Gap of an XYZ ferromagnet at its factorizing field on the rectangular lattice

Spins ½ sit on the rectangular lattice (each site has 2 horizontal bonds and 2 vertical bonds). H sums a term h over the bonds: P + Q on horizontal bonds and 2P + 2Q on vertical bonds, where P projects on 3|↑↑⟩ − 5|↓↓⟩ and Q on the singlet. Bound the least nonzero level Δ in the limit of large tori.

All bounds are rounded outwards (lower ones down, upper ones up). The percentage width comes from the printed bounds.

In Pauli matrices, h = 1/2 − (8/17)XX′ − (1/34)YY′ − (2/17)(Z + Z′) on horizontal bonds and h = 1 − (16/17)XX′ − (1/17)YY′ − (4/17)(Z + Z′) on vertical bonds. The two uniform products of |↑⟩ ± (√15/5)|↓⟩ have zero energy, and overlap by 1/4 per site. This H also governs the second moments of a random circuit of Haar gates on sites of dimension 4.

Upper bounds. Call one ground state's spin 0 and the orthogonal spin 1. Then h on horizontal bonds gives 01 the energy 16/17 and 11 the energy 2/17, with amplitude −1/17 for 01 ↔ 10 and −√15/17 for 01 ↔ 11; h on vertical bonds gives 01 the energy 32/17 and 11 the energy 4/17, with amplitude −2/17 for 01 ↔ 10 and −2√15/17 for 01 ↔ 11. Waves of a few flips become orthogonal to both ground states on large tori. One flip spread evenly over all sites costs 2 × 15/17 + 2 × 30/17 = 90/17. The normalized uniform waves of one flip, two on horizontal bonds and two on vertical bonds have the matrix [[90/17,−2√15/17,−4√15/17], [−2√15/17,162/17,0], [−4√15/17,0,132/17]], whose lowest level gives Δ ≤ 4.96. Bloch waves of all configurations within 1, 2 moves of one flip (3, 13 per cell, 0.04 s) give 4.96, 4.93, and 87.4% of the best one's weight is on single flips. Allowing up to 5 moves gains nothing in the first 3 digits.

Lower bounds come from H² ≥ γH. In H², products of disjoint bonds are ≥ 0, and adjacent ones obey {h,h′} ≥ −c(h + h′), with c set by the worse parity sector of three spins:
horizontal then horizontal, on ↑↑↑, ↓↓↑, ↓↑↓, ↑↓↓: h + h′ = [[18,−15,0,−15], [−15,42,−17,0], [0,−17,34,−17], [−15,0,−17,42]]/34, {h,h′} = [[81,−195,255,−195], [−195,425,−357,257], [255,−357,289,−357], [−195,257,−357,425]]/578, c = 4/17
horizontal then vertical, on ↑↑↑, ↓↓↑, ↓↑↓, ↑↓↓: h + h′ = [[27,−15,0,−30], [−15,59,−34,0], [0,−34,51,−17], [−30,0,−17,67]]/34, {h,h′} = [[81,−195,255,−195], [−195,425,−357,257], [255,−357,289,−357], [−195,257,−357,425]]/289, c = 4√2/17 ≤ 0.333
vertical then vertical, on ↑↑↑, ↓↓↑, ↓↑↓, ↑↓↓: h + h′ = [[18,−15,0,−15], [−15,42,−17,0], [0,−17,34,−17], [−15,0,−17,42]]/17, {h,h′} = [[162,−390,510,−390], [−390,850,−714,514], [510,−714,578,−714], [−390,514,−714,850]]/289, c = 8/17
Also h² = h on horizontal bonds and h² = 2h on vertical bonds. So the weakest bonds, the horizontal ones, are left with γ = 1 − 4 × 0.333 − 2 × 4/17 ≈ −0.80, which proves nothing.

Knabe's argument squares the star of bonds at each site, which counts each adjacent pair once and each h² twice. The star of 4 has gap ≥ 0.91. Then the weakest bonds, the vertical ones, are left with γ = 0.91 + 0.91 − 2 ≈ −0.18, which proves nothing.
The squares of bonds have gap (51 − √545)/17 ≥ 1.626. Square each instead, correct the count of h², and pay c for the adjacent pairs left over. Then the weakest bonds, the vertical ones, are left with γ = 2 × 1.626 − 2 − 2 × 8/17, and Δ ≥ 0.310.

A semidefinite program instead splits H² − γH, sharing out its nearby products and each P and Q among clusters so that every cluster's operator is ≥ 0:
clusters added | shapes so far | unknown weights | Δ ≥ | seconds
three connected sites | 3 | 8 | fails (≈ −0.56) | 0.01
a site with its neighbours and all their mutual bonds | 4 | 15 | 0.796 | 0.03
loops of 4 sites | 5 | 22 | 1.95 | 0.05
all connected sets of 4 | 13 | 76 | 1.98 | 0.1
all connected sets of 5 | 33 | 324 | 2.33 | 0.5
two loops with a common bond, up to 7 sites | 35 | 352 | 3.51 | 0.6
Without the products of disjoint bonds, the last row would give 0.796.

So 3.51 ≤ Δ ≤ 4.93, a width of 29% of the upper bound.